Frustrating spins 1 on a polyhedron of 3 triangles, 3 quadrilaterals and 1 pentagon

All 8 sites have spin s = 1. H = Σ J Sᵢ·Sⱼ over 13 bonds:
J = 1 on 1–2, 1–8, 2–7, 3–7, 4–5, 4–7, 5–6, 6–7, 7–8
J = x on 1–5, 2–3, 3–4, 6–8
As x rises from 0, bound the first point x* at which the ground state's total spin changes.

Bounds are rounded outwards (lower ones down, upper ones up), and the intercepts and slopes of the states' lines are rounded up. Percentages come from the printed bounds.

Write H = A + xB. For x ≤ 0, Lieb–Mattis applies to the sublattices {1,5,7} and {2,3,4,6,8}, of spins 3×1 = 3 and 5×1 = 5, so S = 2. Let E be the lowest energy with S = 2, and F that of the other 8 sectors. Certified diagonalization (<0.1 s) gives, at x = 0:
S | multiplets | energy ≥ | slope ⟨B⟩ ≤
0 | 91 | −9.690 | −0.959
1 | 232 | −10.569 | 0.800
2 | 280 | −11.603 | 3.204
3 | 238 | −10.041 | 3.469
4 | 154 | −8.076 | 3.392
5 | 76 | −5.434 | 3.844
The 3 sectors left out have energy ≥ −2.372.

Split B into solvable pieces, with S(…) summing spins:
  S₃·S(2,4) ≥ −1×(2 + 1) = −3
  S₁·S₅ ≥ −1×(1 + 1) = −2
  S₆·S₈ ≥ −1×(1 + 1) = −2
So B ≥ −3 − 2 − 2 = −7. By Weyl, F ≥ −10.569 − 7x while E's state at x = 0 gives E ≤ −11.602 + 3.204x, so x* ≥ 1.033/10.204 ≥ 0.101.

E and F are concave, so they lie above their chords and below their states' lines ⟨A⟩ + x⟨B⟩. The spin holds while one of E's lines is under F's chords, and has changed once one of F's lines is under E's chords. A coarse scan first finds the spin changed at x = 0.5, so start there.
x = 0.5: E ≥ −10.316 with line −11.14 + 1.65x, and F ≥ −10.542 (S = 1) with line −10.149 − 0.784x.
  −11.14 + 1.65x minus F's chord is −0.571 at 0 and 0.227 at 0.5, so x* ≥ 0.5×0.571/0.798 ≥ 0.357.
  −10.149 − 0.784x minus E's chord is 1.454 at 0 and −0.225 at 0.5, so x* ≤ 0.5×1.454/1.679 ≤ 0.433.
x = 0.4: E ≥ −10.505 with line −11.346 + 2.107x, and F ≥ −10.483 (S = 1) with line −10.323 − 0.398x.
  [0, 0.4] is safe: at worst, at 0.4, −10.503 < −10.483.
  −11.346 + 2.107x minus F's chord is −0.0202 at 0.4 and 0.2495 at 0.5, so x* ≥ 0.4 + 0.1×0.0202/0.2697 ≥ 0.4074.
  −10.323 − 0.398x minus E's chord is 0.0228 at 0.4 and −0.206 at 0.5, so x* ≤ 0.4 + 0.1×0.0228/0.2288 ≤ 0.4100.
x = 0.411: E ≥ −10.4811 with line −11.3276 + 2.0599x, and F ≥ −10.4876 (S = 1) with line −10.3076 − 0.4377x.
  −11.3276 + 2.0599x minus F's chord is −0.02064 at 0.4 and 0.0066189 at 0.411, so x* ≥ 0.4 + 0.011×0.02064/0.0272589 ≥ 0.4083.
  −10.3076 − 0.4377x minus E's chord is 0.02232 at 0.4 and −0.0063947 at 0.411, so x* ≤ 0.4 + 0.011×0.02232/0.0287147 ≤ 0.4086.

So 0.4083 ≤ x* ≤ 0.4086. The width is 0.073% of the lower end, and Weyl's bound reached 25% of that end. To first order in x, S = 1 would cross at (−10.569 + 11.603)/(3.204 − 0.8) ≈ 0.430. Classical spins start to cant near 0.329. Further diagonalization finds a ground state with S = 1 at x = 0.41 and 0.5; S = 0 at x = 1, 1.5, 2, 3, 5 and 10.